He⁺ in a spherical cavity: hypervirial bounds

In atomic units, H = −½∇² − 2/r acts in the 3D continuum region r < 3, with ψ = 0 at r = 3. Use moments of the density to locate E, the lowest level with ℓ = 3, and its force on the wall at r = R = 3, meaning −∂E/∂R at fixed potential. Levels are counted within that sector.

Bounds, including intermediate ones, are rounded outwards (lower ones down, upper ones up), and the e at which the search starts is rounded down. Gaps come from the printed numbers.

With r = 3x and e = 18E, u = r × (radial function) obeys −u″ + Qu = eu, where Q = 12/x² − 12/x. Let ∫u² dx = 1 and w = u′(1)². For g(0) = 0, the commutator with g∂ + ∂g gives ⟨Dg⟩ = g(1)w, where Dg = ½g‴ + 2(e − Q)g′ − Q′g. So
  g = x: w = 2e + 12⟨1/x⟩
  g = x²: w = 4e⟨x⟩ − 24⟨1/x⟩ + 36
  g = x³: w = 6e⟨x²⟩ − 45 + 60⟨x⟩
  g = x⁴: w = 8e⟨x³⟩ − 60⟨x⟩ + 84⟨x²⟩
  g = x⁵: w = 10e⟨x⁴⟩ − 66⟨x²⟩ + 108⟨x³⟩
  g = x⁶: w = 12e⟨x⁵⟩ − 60⟨x³⟩ + 132⟨x⁴⟩
  g = x⁷: w = 14e⟨x⁶⟩ − 39⟨x⁴⟩ + 156⟨x⁵⟩
  g = x⁸: w = 16e⟨x⁷⟩ + 180⟨x⁶⟩
If Dg > 0 inside and g(1) ≤ 0, the two sides have opposite signs, so no level has that e. Dg is linear in e, so checking two energies excludes all between. The windows below are placed knowing the levels, from local-energy bounds.

Removing the wall at r = 3 lowers every level, to the Coulomb level n = 3 + 1 = 4, so E ≥ −2²/(2·4²) = −0.1250. The search therefore starts at e = −3.

g = 2x − 5x² + 3x³ has g(1) = 0 and
  x·Dg = e(4x − 20x² + 18x³) + 144 − 315x + 180x².
At e = −3 that is 144 − 327x + 240x² − 54x³, whose coefficients of x^j(1 − x)^(3 − j) are 144, 105, 18, 3.
At e = 13 that is 144 − 263x − 80x² + 234x³, which stays above 0.38 on 0 < x < 1, coming closest near x = 0.74.
This excludes −3 ≤ e ≤ 13.

g = 19x − 146x² + 474x³ − 739x⁴ + 540x⁵ − 148x⁶ has g(1) = 0 and
  x·Dg = e(38x − 584x² + 2844x³ − 5912x⁴ + 5400x⁵ − 1776x⁶) + 3732 − 26586x + 72780x² − 97716x³ + 67200x⁴ − 19536x⁵.
At e = 13 that is 3732 − 26092x + 65188x² − 60744x³ − 9656x⁴ + 50664x⁵ − 23088x⁶, which stays above 3 on 0 < x < 1, coming closest near x = 0.45.
At e = 24 that is 3732 − 25674x + 58764x² − 29460x³ − 74688x⁴ + 110064x⁵ − 42624x⁶, which stays above 0.77 on 0 < x < 1, coming closest near x = 0.71.
This excludes 13 ≤ e ≤ 24.

g = 2x − 27x² + 159x³ − 505x⁴ + 910x⁵ − 925x⁶ + 493x⁷ − 107x⁸ has g(1) = 0 and
  x·Dg = e(4x − 108x² + 954x³ − 4040x⁴ + 9100x⁵ − 11100x⁶ + 6902x⁷ − 1712x⁸) + 672 − 8127x + 39840x² − 102480x³ + 153780x⁴ − 141327x⁵ + 76908x⁶ − 19260x⁷.
At e = 44 that is 672 − 7951x + 35088x² − 60504x³ − 23980x⁴ + 259073x⁵ − 411492x⁶ + 284428x⁷ − 75328x⁸, which stays above 0.17 on 0 < x < 1, coming closest near x = 0.57.
At e = 55 that is 672 − 7907x + 33900x² − 50010x³ − 68420x⁴ + 359173x⁵ − 533592x⁶ + 360350x⁷ − 94160x⁸, which stays above 0.19 on 0 < x < 1, coming closest near x = 0.51.
This excludes 44 ≤ e ≤ 55.

Local-energy bounds show that the lowest level is the only one between e = 24 and 44, with the next Δ ≈ 55.6 higher. For each degree of g, linear programs extend chains of excluded windows inwards from those two values until the steps become small, each aimed part of the way to the known level and checked exactly. On what is left, any g with g(1) = 1 puts w between the extremes of Dg.
degree | new windows | e ≥ | e ≤ | gap/Δ | w ≥ | w ≤ | seconds
4 | 0 | 24 | 44 | 0.36 | 66 | 109 | 0.05
6 | 2 | 25 | 44 | 0.34 | 68 | 109 | 0.1
8 | 9 | 28.5 | 32.0 | 0.063 | 75.7 | 82.9 | 0.3
10 | 13 | 30.20 | 30.65 | 0.0081 | 79.20 | 80.13 | 0.4
12 | 15 | 30.324 | 30.360 | 6.5e-4 | 79.448 | 79.522 | 0.7
14 | 13 | 30.3480 | 30.3500 | 3.6e-5 | 79.4969 | 79.5008 | 0.8
The best of these give 1.68600 ≤ E ≤ 1.68612, and the force w/(2R³) = w/54 lies between 1.472164 and 1.472238.

The eigenfunction has e ≈ 30.35, ⟨1/x⟩ ≈ 1.567, ⟨x⟩ ≈ 0.6681 and ⟨x²⟩ ≈ 0.4636 (uncertified), so the first relation reads w ≈ 60.70 + 18.80 ≈ 79.5.